Free energy of the spin-½ XY model on the trellis lattice with two types of bond at T = 3

The infinite trellis lattice has sites A and B in each cell (x,y). With a bare letter meaning cell 0, the bonds of type 1 are the translates of A–A(1,0), A–B(0,−1) and B–B(1,0); those of type 2 are the translates of A–B and A–B(−1,0). Each site has Pauli matrices X, Y, Z, and H is the sum of −XᵢXⱼ − YᵢYⱼ over bonds of type 1 and (1/2) XᵢXⱼ + (1/2) YᵢYⱼ over bonds of type 2. Bound f = −T ln tr e^(−H/T) per site.

Bounds are rounded outwards (lower ones down, upper ones up). Gaps and their scale Δ come from the printed numbers, and Δ is rounded up.

Cover the lattice with copies of a tile of N sites. The product of their Gibbs states gives Nf ≤ −T ln tr e^(−H_tile/T) + ⟨cut bonds⟩ (Gibbs–Bogoliubov).

The tile 1 = B, 2 = A(0,1) has these levels, with Sᶻ = ΣZᵢ/2.
Sᶻ = 0: on ↑↓, ↓↑, [0, −2; −2, 0] gives −2, 2
Sᶻ = ±1: 0
The trace is e^(2/3) + 2 + e^(−2/3) ≈ 4.4612, and the cut bonds average zero, so f ≤ −2.2431.

The tile 1 = B(−1,−1), 2 = B(0,−1), 3 = A(−1,0), 4 = A, repeated by (2,0) and (0,1), has these levels.
Sᶻ = 0: on ↑↑↓↓, ↑↓↑↓, ↑↓↓↑, ↓↑↑↓, ↓↑↓↑, ↓↓↑↑, [0, 0, −2, −2, 0, 0; 0, 0, −2, −2, 0, 0; −2, −2, 0, 0, −2, −2; −2, −2, 0, 0, −2, −2; 0, 0, −2, −2, 0, 0; 0, 0, −2, −2, 0, 0] gives −4√2, 0 (×4), 4√2
Sᶻ = ±1: on ↑↑↑↓, ↑↑↓↑, ↑↓↑↑, ↓↑↑↑, [0, −2, −2, 0; −2, 0, 0, −2; −2, 0, 0, −2; 0, −2, −2, 0] gives −4, 0 (×2), 4
Sᶻ = ±2: 0
The trace is e^(1.8856) + 2e^(4/3) + 10 + 2e^(−4/3) + e^(−1.886) ≈ 24.857, so f ≤ −2.4098.

The tile 1 = B(−1,0), 2 = B, 3 = B(1,0), 4 = A(−1,1), 5 = A(0,1), 6 = A(1,1), repeated by (3,0) and (0,1), has these levels.
Sᶻ = 0: −9.069, −2 − 2√2, −4.301, −2√3 (×2), −3.354, −2 (×2), 2 − 2√2, −0.122, 0.122, −2 + 2√2, 2 (×2), 3.354, 2√3 (×2), 4.301, 2 + 2√2, 9.069
Sᶻ = ±1: the characteristic polynomial has the factor E⁴ − 72E² + 640, and the levels are −7.849, −2√6, −3.223, −2√2 (×2), 0 (×5), 2√2 (×2), 3.223, 2√6, 7.849
Sᶻ = ±2: on ↑↑↑↑↑↓, ↑↑↑↑↓↑, ↑↑↑↓↑↑, ↑↑↓↑↑↑, ↑↓↑↑↑↑, ↓↑↑↑↑↑, [0, −2, 0, −2, 0, 0; −2, 0, −2, 0, −2, 0; 0, −2, 0, 0, 0, −2; −2, 0, 0, 0, −2, 0; 0, −2, 0, −2, 0, −2; 0, 0, −2, 0, −2, 0] gives −2 − 2√2, −2, 2 − 2√2, −2 + 2√2, 2, 2 + 2√2
Sᶻ = ±3: 0
With them unrounded, the trace is e^(3.02) + 2e^(2.62) + 2e^(1.63) + 3e^(1.61) + e^(1.43) + … ≈ 137.6, so f ≤ −2.4621.

These are the bounds from the tiles found to keep the most squared coupling, with times that leave out that search.
N | bonds kept | f ≤ | time
2 | 1 of 5 | −2.2431 | <0.01 s
4 | 4 of 10 | −2.4098 | <0.01 s
6 | 7 of 15 | −2.4621 | 0.01 s
8 | 10 of 20 | −2.4883 | 0.02 s
10 | 13 of 25 | −2.5041 | 0.1 s
12 | 16 of 30 | −2.5146 | 2 s

Now order the sites by y, then x, then letter. Give each a shield, a few earlier sites, and let h be its bonds to earlier sites. By strong subadditivity, f is at least the mean over sites of ⟨h⟩ − T[S(site and shield) − S(shield)]. Each term alone is at least −T ln λmax(R), where R is e^(−h/T) traced over the site.
A has the earlier neighbours B(−1,0), A(−1,0), B(0,−1), and R has eigenvalues 2.056 (×2), 2.357 (×2), 2.543 (×2), 3.216 (×2). Its shield then grows by B(1,−1), B(2,−1).
B has the earlier neighbours A, B(−1,0), and R has eigenvalues 2.058, 2.291 (×2), 2.524. Its shield then grows by B(1,−1), B(2,−1), B(3,−1).
So −(3/2) ln(3.216 × 2.524) gives f ≥ −3.15. The Markov entropy decomposition instead minimizes that mean over density matrices that agree wherever their images under H's symmetries overlap, with shields grown to k sites. Its gap to the best tiling's f ≤ −2.5146 is given relative to Δ = 0.658, the most that the best lower bound lets f lie below −T ln 2.
k | unknown averages | f ≥ | gap/Δ | time
2 | 21 | −2.8669 | 54% | 0.2 s
3 | 34 | −2.8321 | 48% | 0.2 s
4 | 113 | −2.7578 | 37% | 0.3 s
5 | 466 | −2.7369 | 34% | 2 s

These are some uncertified averages in the density matrices that attain those bounds, with a dash where none of them holds the sites.
average | k = 2 | k = 3 | k = 5
⟨XX⟩ on A, A(1,0) | 0.404 | 0.401 | 0.374
⟨XX⟩ on A, B(0,−1) | 0.418 | 0.410 | 0.359
⟨XX⟩ on A, B | −0.338 | −0.288 | −0.278
⟨XX⟩ on B(−1,0), B(0,−1) | −0.456 | −0.272 | −0.148
⟨XX⟩ on A(−1,0), B(0,−1) | 0.527 | 0.564 | 0.245
⟨XX⟩ on B(−1,0), B(1,−1) | – | −0.329 | −0.143

For comparison, the high-temperature series −T ln 2 − (7/4)T⁻¹ − (1/2)T⁻² + (9/32)T⁻³ is no bound. It is set beside the bounds on f here.
T | k = 4 ≥ | tiles ≤ | series
12 | −8.469 | −8.428 | −8.467
6 | −4.473 | −4.380 | −4.463
3 | −2.758 | −2.514 | −2.708
3/2 | −2.348 | −1.828 | −2.345
3/4 | −2.367 | −1.666 | −3.075